Lattice gas on the Kekulé-distorted honeycomb lattice, with V₁, V₂, V₃, V₄ and V₅

The infinite Kekulé-distorted honeycomb lattice has sites (0,−2), (2,−2), (−2,0), (2,0), (−2,2), (0,2), repeated with periods (7,0) and (0,7), with metric R² = x² + xy + y². Each site has an occupation n = 0 or 1, and H = Σ V nᵢnⱼ, counting each pair once, with couplings labelled by symmetry class.

class | R² | example | pairs per site
1 | 4 | (2,0) to (0,2) | 1
2 | 9 | (2,0) to (5,0) | 1/2
3 | 12 | (−2,0) to (0,2) | 1
4 | 16 | (−2,0) to (2,0) | 1/2
5 | 19 | (5,0) to (0,2) | 2

Bound the least energy per site E₀ at each density θ from 0 to 1/2, for (V₁, V₂, V₃, V₄, V₅) = (12, 1, 4, 1, 2), (12, 3, 10, 4, 2) and (6, 4, 2, 6, 3).

With spatial averages θ = ⟨n⟩ and P = ⟨nᵢnⱼ⟩, the energy per site is E = V₁P₁ + (1/2)V₂P₂ + V₃P₃ + (1/2)V₄P₄ + 2V₅P₅. An inequality that holds in every state of a small cluster can be averaged over all the cluster's symmetry images. That makes it a linear constraint on these moments in any configuration, periodic or not. Below, a, b, c, … are the values on a cluster's sites, in order, and brackets give the classes of their pairs. Coexisting domains of two structures attain the chord between their points (θ, E). Kanamori's method proves a chord to be E₀ by writing E minus the chord as a sum of nonnegative terms.

For (12, 1, 4, 1, 2), E = 12P₁ + (1/2)P₂ + 4P₃ + (1/2)P₄ + 4P₅. A search of periodic cells suggests these structures, with moments (θ, P₁, P₂, P₃, P₄, P₅):
I: the empty lattice; (0, 0, 0, 0, 0, 0); E = 0
II: particles only where 2x − y ≡ 2 mod 7 (6-site cell); (1/6, 0, 0, 0, 0, 0); E = 0
III: particles only where 4x − y ≡ 1, 2, 4, 24, 26, 27 mod 28 (24-site cell); (1/4, 0, 0, 0, 1/6, 0); E = 1/12
IV: particles only where y ≡ 0 mod 7 (6-site cell); (1/3, 0, 1/3, 0, 1/3, 0); E = 1/3
V: particles only where x − y ≡ 2, 3, 11, 12, 17, 18 mod 21 (18-site cell); (4/9, 0, 2/9, 1/3, 1/9, 1/9); E = 35/18
VI: particles only where 2x + y ≡ 2, 5, 10, 11 mod 14 (12-site cell); (1/2, 0, 1/3, 1/2, 0, 1/6); E = 17/6

Chord I–II is exact, as E = 12P₁ + (1/2)P₂ + 4P₃ + (1/2)P₄ + 4P₅ ≥ 0.
On the regular hexagon a (0,−2), b (2,−2), c (−2,0), d (2,0), e (−2,2), f (0,2) [ab, ac, bd, ce, df, ef in class 1; ad, ae, bc, bf, cf, de in 3; af, be, cd in 4], the integer N = a+b+c+d+e+f has ⟨N⟩ = 6θ and ⟨N²⟩ = 6θ + 12P₁ + 12P₃ + 6P₄, so (N−1)(N−2) ≥ 0 gives L₁ = 1 − 6θ + 6P₁ + 6P₃ + 3P₄ ≥ 0.
Chord II–III is exact, as E − (θ − 1/6) = (1/6)L₁ + 11P₁ + (1/2)P₂ + 3P₃ + 4P₅ ≥ 0.
On the 4-site cluster a (2,−2), b (2,0), c (5,0), d (0,2) [ab, bd in 1; bc in 2; ad in 3; ac, cd in 5], N = a+b+c+d has ⟨N⟩ = 4θ and ⟨N²⟩ = 4θ + 4P₁ + 2P₂ + 2P₃ + 4P₅, so (N−1)(N−2) ≥ 0 gives L₂ = 1 − 4θ + 2P₁ + P₂ + P₃ + 2P₅ ≥ 0.
Chord III–IV is exact, as E − (3θ − 2/3) = (1/6)L₁ + (1/2)L₂ + 10P₁ + (5/2)P₃ + 3P₅ ≥ 0.
On (5,0), (0,2), (2,5) [all pairs in class 5], (a+b+c−1)(a+b+c−2) ≥ 0 gives L₃ = 1 − 3θ + 3P₅ ≥ 0.
On (2,0), (−2,2), (0,2) [ac, bc in 1; ab in 3], (a+b+c−1)(a+b+c−2) ≥ 0 gives L₄ = 1 − 3θ + 2P₁ + P₃ ≥ 0.
On a (−2,0), b (2,0), c (−2,2), d (0,2) [ac, bd, cd in 1; ad, bc in 3; ab in 4], N = a+b+c+d has ⟨N⟩ = 4θ and ⟨N²⟩ = 4θ + 6P₁ + 4P₃ + 2P₄, so (N−1)(N−2) ≥ 0 gives L₅ = 1 − 4θ + 3P₁ + 2P₃ + P₄ ≥ 0.
Chord IV–V is exact, as E − ((29/2)θ − 9/2) = (1/2)L₂ + L₃ + (5/2)L₄ + (1/2)L₅ + (9/2)P₁ ≥ 0.
On (2,0), (5,0), (0,2) [ac in 1; ab in 2; bc in 5], (a+b+c−1)(a+b+c−2) ≥ 0 gives L₆ = 1 − 3θ + P₁ + P₂ + P₅ ≥ 0.
Chord V–VI is exact, as E − (16θ − 31/6) = (7/6)L₃ + 3L₄ + (1/2)L₅ + (1/2)L₆ + 4P₁ ≥ 0.

So at chemical potential μ the ground state has θ = 1/6 for 0 < μ < 1, θ = 1/4 for 1 < μ < 3, θ = 1/3 for 3 < μ < 29/2 and θ = 4/9 for 29/2 < μ < 16. A linear program at fixed θ also bounds E₀, starting from the range that the one-site moment leaves each term alone (Fréchet's inequalities). The table gives its bound at the θ of II, III, IV, V and VI as larger clusters are admitted, and the worst gap there, relative to the 29/12 by which VI beats a random arrangement with the same θ, which has E = 21/4.

θ | 1/6 | 1/4 | 1/3 | 4/9 | 1/2 | gap
each term alone (Fréchet) | 0 | 0 | 0 | 0 | 0 | 117%
plus L on ≤ 3 sites | 0 | 0 | 0 | 17/9 | 17/6 | 14%
plus L on ≤ 4 sites | 0 | 0 | 1/3 | 35/18 | 17/6 | 3.4%
plus L on ≤ 6 sites | 0 | 1/12 | 1/3 | 35/18 | 17/6 | 0

For (12, 3, 10, 4, 2), E = 12P₁ + (3/2)P₂ + 10P₃ + 2P₄ + 4P₅. The candidates are:
I: θ = 0, E = 0
II: θ = 1/6, E = 0
III: θ = 1/4, E = 1/3
IV: θ = 1/3, E = 7/6
VII: particles only where 4x − y ≡ 1, 2, 3, 4, 5, 6, 8, 9, 11, 24, 26, 27 mod 28 (24-site cell); (1/2, 1/6, 1/6, 1/6, 1/3, 1/6); E = 21/4

Chord I–II is exact, as E = 12P₁ + (3/2)P₂ + 10P₃ + 2P₄ + 4P₅ ≥ 0.
Chord II–III is exact, as E − (4θ − 2/3) = (2/3)L₁ + 8P₁ + (3/2)P₂ + 6P₃ + 4P₅ ≥ 0.
Chord III–IV is exact, as E − (10θ − 13/6) = (2/3)L₁ + (3/2)L₂ + 5P₁ + (9/2)P₃ + P₅ ≥ 0.
On (2,−2), (−2,0), (0,2) [all pairs in class 3], (a+b+c−1)(a+b+c−2) ≥ 0 gives L₇ = 1 − 3θ + 3P₃ ≥ 0.
On the sites of L₁, N = a+b+c+d+e+f has ⟨N⟩ = 6θ and ⟨N²⟩ = 6θ + 12P₁ + 12P₃ + 6P₄, so (N−2)(N−3) ≥ 0 gives L₈ = 1 − 4θ + 2P₁ + 2P₃ + P₄ ≥ 0.
Chord IV–VII is exact, as E − ((49/2)θ − 7) = (3/2)L₂ + (1/3)L₃ + (5/2)L₄ + (2/3)L₇ + 2L₈ ≥ 0.
So θ = 1/6 for 0 < μ < 4, θ = 1/4 for 4 < μ < 10 and θ = 1/3 for 10 < μ < 49/2. At θ = 1/2 the linear program's bound, with Fréchet's inequalities always kept, drops from 21/4 to 61/12 without L₃, 115/24 without L₄, 59/12 without L₇ and 59/12 without L₈. No other single L matters there.

For (6, 4, 2, 6, 3), E = 6P₁ + 2P₂ + 2P₃ + 3P₄ + 6P₅. The candidates are:
I: θ = 0, E = 0
II: θ = 1/6, E = 0
VIII: particles only where 2x + y ≡ 3, 12 mod 14 (12-site cell); (1/4, 0, 0, 1/12, 0, 0); E = 1/6
IX: particles only where x − y ≡ 2, 12, 17, 18 mod 21 (18-site cell); (1/3, 0, 0, 1/3, 0, 0); E = 2/3
X: particles only where x − y ≡ 2, 5, 12, 17, 18, 23 mod 28 (24-site cell); (5/12, 0, 1/6, 1/3, 0, 1/12); E = 3/2
VI: θ = 1/2, E = 8/3

Chord I–II is exact, as E = 6P₁ + 2P₂ + 2P₃ + 3P₄ + 6P₅ ≥ 0.
Chord II–VIII is exact, as E − (2θ − 1/3) = (1/3)L₁ + 4P₁ + 2P₂ + 2P₄ + 6P₅ ≥ 0.
On a (2,−2), b (2,0), c (5,0), d (−2,2), e (0,2), f (5,2), g (0,5), k (2,5), add these lines, whose means follow the arrows:
  −(c + f + g + k) − 3(a + d) − 4(b + e) → −18θ
  4be + 3(ab + de) + cf + gk → 12P₁
  bc + eg + fk → 3P₂
  3(ae + bd) → 6P₃
  3ad → 3P₄
  3(ac + bg + ce + dg) + bf + ck + ek + fg → 16P₅
  bk + ef − 2cg → 0, in a further class 6, with R² = 25
Over 2⁸ states the least sum is −4, so L₉ = 4 − 18θ + 12P₁ + 3P₂ + 6P₃ + 3P₄ + 16P₅ ≥ 0.
Chord VIII–IX is exact, as E − (6θ − 4/3) = (1/3)L₉ + 2P₁ + P₂ + 2P₄ + (2/3)P₅ ≥ 0.
Chord IX–X is exact, as E − (10θ − 8/3) = 2L₂ + (2/3)L₃ + 2P₁ + 3P₄ ≥ 0.
Chord X–VI is exact, as E − (14θ − 13/3) = (4/3)L₃ + 2L₆ + L₈ + 2P₁ + 2P₄ ≥ 0.
So θ = 1/6 for 0 < μ < 2, θ = 1/4 for 2 < μ < 6, θ = 1/3 for 6 < μ < 10 and θ = 5/12 for 10 < μ < 14. At θ = 1/2 the linear program's bound drops from 8/3 to 28/13 without L₃ and 7/3 without L₆. No other single L matters there.

The searches whose results were kept took 0.09 s, with candidate clusters and inequalities already listed.